Exactly solvable pieces for the SU(3) Heisenberg model on a partly diamond-decorated trellis lattice, J = (1/2, 1, 1/3, 2/3)

SU(3) spins, each with three colours, sit on the infinite trellis lattice with each bond of one kind replaced by a bonded pair of sites, each joined to both its ends. Its 2D cell has six sites (A1, A2, B1 to B4), and B1(−1,0) is B1 shifted by (−1,0) cells. Each cell's 13 bonds form four symmetry classes:
class 1, J₁ = 1/2: A1–B1, A1–B1(−1,0), A1–B2, A1–B2(−1,0), A2–B3, A2–B3(−1,0), A2–B4, A2–B4(−1,0) (making one-dimensional strands)
class 2, J₂ = 1: B1–B2, B3–B4 (making dimers)
class 3, J₃ = 1/3: A1–A2, A1–A2(1,0) (original bonds, making chains)
class 4, J₄ = 2/3: A1–A2(0,1) (original bonds, making dimers)
H = Σ J Pᵢⱼ counts each bond once, and Pᵢⱼ swaps two sites' colours. Bound the ground-state energy per site, e.

Decimal bounds are rounded outwards (lower ones down, upper ones up). Gaps and percentages come from the printed numbers.

Let pₖ be the mean of ⟨P⟩ over class k. The classes have 4/3, 1/3, 1/3 and 1/6 bonds per site, so e = (2/3)p₁ + (1/3)p₂ + (1/9)p₃ + (1/9)p₄. An operator inequality on a small piece, averaged over its symmetry copies, constrains p₁, p₂, p₃ and p₄ in any state. Minimizing e under such constraints gives a lower bound. A piece's sites are numbered as listed. The sum C of all swaps within a set equals Σ (column − row) over the boxes of its Young diagram, which has at most three rows, and subsets' diagrams combine by the Littlewood–Richardson rule. Diagrams are given by row lengths, in the order of the C terms.

Single bonds allow −1 ≤ p₁, p₂, p₃, p₄ ≤ 1, so e ≥ −11/9, with the optimum p = (−1, −1, −1, −1).

Stars.
(a) On the five-arm star {A1, B1, B2, A2(0,1), B1(−1,0), B2(−1,0)}, P₁₂+P₁₃+P₁₄+P₁₅+P₁₆ = C(1…6) − C(2…6) has minimum −2, at [3,2,1] [3,2] (C = 0, 2) and [4,1,1] [4,1] (C = 3, 5), and next −1, for example at [2³] [2,2,1] (C = −3, −2). Its bonds 1–2, 1–3, 1–5, 1–6 (class 1) and 1–4 (class 4) give 4p₁ + p₄ ≥ −2, which the last optimum's −5 violates.
(b) On the six-arm star {A1, A2, B1, B2, A2(1,0), B1(−1,0), B2(−1,0)}, P₁₂+P₁₃+P₁₄+P₁₅+P₁₆+P₁₇ = C(1…7) − C(2…7) has minimum −2, at [3,3,1] [3,3] (C = 1, 3), [4,2,1] [4,2] (C = 3, 5) and [5,1,1] [5,1] (C = 7, 9), and next −1. Its bonds 1–3, 1–4, 1–6, 1–7 (class 1) and 1–2, 1–5 (class 3) give 4p₁ + 2p₃ ≥ −2, which the last optimum's −6 violates.
By p₂ ≥ −1, (a) and (b), e = (1/3)p₂ + (1/9)(4p₁ + p₄) + (1/18)(4p₁ + 2p₃) ≥ −1/3 − 2/9 − 1/9 = −2/3, now at p = (−1/2, −1, 0, 0).

Simplices gain nothing, as p = (−1/2, −1, 0, 0) still satisfies the one inequality kept for these pieces: 2p₁ + p₂ ≥ −3, from equal weights on the triangle {A1, B1, B2}.

Complete multipartite pieces.
(c) On the square {A1, B3, A2, A2(1,0)} (opposite corners first), P₁₃+P₁₄+P₂₃+P₂₄ = C(1…4) − C(3,4) − C(1,2) has minimum −2, at [2,1,1] [2] [1,1] (C = −2, 1, −1) and [2,2] [2] [2] (C = 0, 1, 1), up to swapping like groups of sites, and next 0, for example at [2,1,1] [1,1] [1,1] (C = −2, −1, −1). Its bonds 2–3, 2–4 (class 1) and 1–3, 1–4 (class 3) give 2p₁ + 2p₃ ≥ −2, which the last optimum's −1 satisfies.
They gain nothing, as p = (−1/2, −1, 0, 0) still satisfies all 3 inequalities kept for these pieces. The others are 4p₁ ≥ −2, from equal weights on the square {A1, A1(1,0), B1, B2} (opposite corners first); and 4p₁ + 2p₃ ≥ −3, from equal weights on the complete bipartite graph of 2 + 3 sites {A1, A1(1,0), B1, B2, A2(1,0)}.

Pieces with weighted inner bonds gain nothing, as p = (−1/2, −1, 0, 0) still satisfies all 18 inequalities kept for these pieces, which aren't listed here.

Trial states give upper bounds.
A group of n sites, antisymmetrized in n colours, has P = −1 inside. Between groups of n and m sites with s colours in common, ⟨P⟩ = s/(nm).
Colour {A1, A2(0,1)} with 1,2, {A2, A1(0,−1)} with 1,3, {B1, B2} with 1,3, {B3, B4} with 1,2, {B1(0,1), B2(0,1)} with 1,2 and {B3(0,1), B4(0,1)} with 1,3, and repeat by (1,0) and (1,−2). Then p₁ = 1/4, p₂ = −1, p₃ = 1/4 and p₄ = −1, so e ≤ −1/4 = −0.25.
Colour {A1, B1, B2} with 1,2,3 and {A2, B3, B4} with 1,2,3, and repeat in every cell. Then p₁ = (4 × (−1) + 4 × 1/3)/8 = −1/3, p₂ = −1, p₃ = 1/3 and p₄ = 1/3, so e ≤ −13/27 < −0.4814.
Random colours have e = 11/27, and the second state gains 8/9 on that.

Each row keeps the pieces above it, except in the last column. Gaps run from the exact fractions above to the −13/27 of the second state, relative to that gain.
pieces added | inequalities kept for these pieces (the strongest for each left side) | e ≥ | gap | e ≥ from these and single bonds
single bonds | 8 | −1.2223 | 83% | −1.2223
stars | 18 | −0.6667 | 21% | −0.6667
simplices | 1 | −0.6667 | 21% | −1.2223
complete multipartite pieces | 3 | −0.6667 | 21% | −0.8334
pieces with weighted inner bonds | 18 | −0.6667 | 21% | −0.8889
The last column also rests on:
  8p₁ + p₂ ≥ −5, from weights 3 (2–3, 2–4) and 1 (1–2, 1–3, 1–4) on the braced square {B1, B2, A1, A1(1,0)}
  for complete multipartite pieces, e = (1/3)p₂ + (1/9)p₄ + (1/18)(2p₁ + 2p₃) + (5/36)(4p₁) ≥ −1/3 − 1/9 − 1/9 − 5/18 = −5/6
  for pieces with weighted inner bonds, e = (1/4)p₂ + (1/9)p₃ + (1/9)p₄ + (1/12)(8p₁ + p₂) ≥ −1/4 − 1/9 − 1/9 − 5/12 = −8/9
Of the inequalities kept in all rows together, 33 aren't printed above, as no bound in the table needs them.

So −0.6667 ≤ e ≤ −0.4814. The second state leaves slack 0 in p₂ ≥ −1, 1 in (a) and 4/3 in (b). Multiplied by 1/3, 1/9 and 1/18, that is 0%, 60% and 40% of the gap of 5/27. With e ≤ −13/27, single bonds and the lettered inequalities force −0.750 ≤ p₁ ≤ 0.112; p₂ ≤ −0.444. Separable pairs have p₂ ≥ 0, so there are entangled bonds in class 2.

With unweighted pieces alone, the bound depends on the number of colours as follows:
colours | inequalities that decide | e ≥
2 | p₃ + p₄ ≥ −1 (two-arm star); 2p₁ + p₂ ≥ 0 (triangle) | −1/9
3 | p₂ ≥ −1 (bond); 4p₁ + p₄ ≥ −2 (five-arm star); 4p₁ + 2p₃ ≥ −2 (six-arm star) | −2/3
4 | p₂ ≥ −1 (bond); 4p₁ + p₄ ≥ −3 (five-arm star); 4p₁ + 2p₃ ≥ −3 (six-arm star) | −5/6
5 | p₂ ≥ −1 (bond); 4p₁ + p₄ ≥ −4 (five-arm star); 4p₁ + 2p₃ ≥ −4 (six-arm star) | −1
6 | p₁ ≥ −1 (bond); p₂ ≥ −1 (bond); p₄ ≥ −1 (bond); 4p₁ + 2p₃ + p₄ ≥ −5 (seven-arm star) | −10/9
8 | p₁ ≥ −1 (bond); p₂ ≥ −1 (bond); p₃ ≥ −1 (bond); p₄ ≥ −1 (bond) | −11/9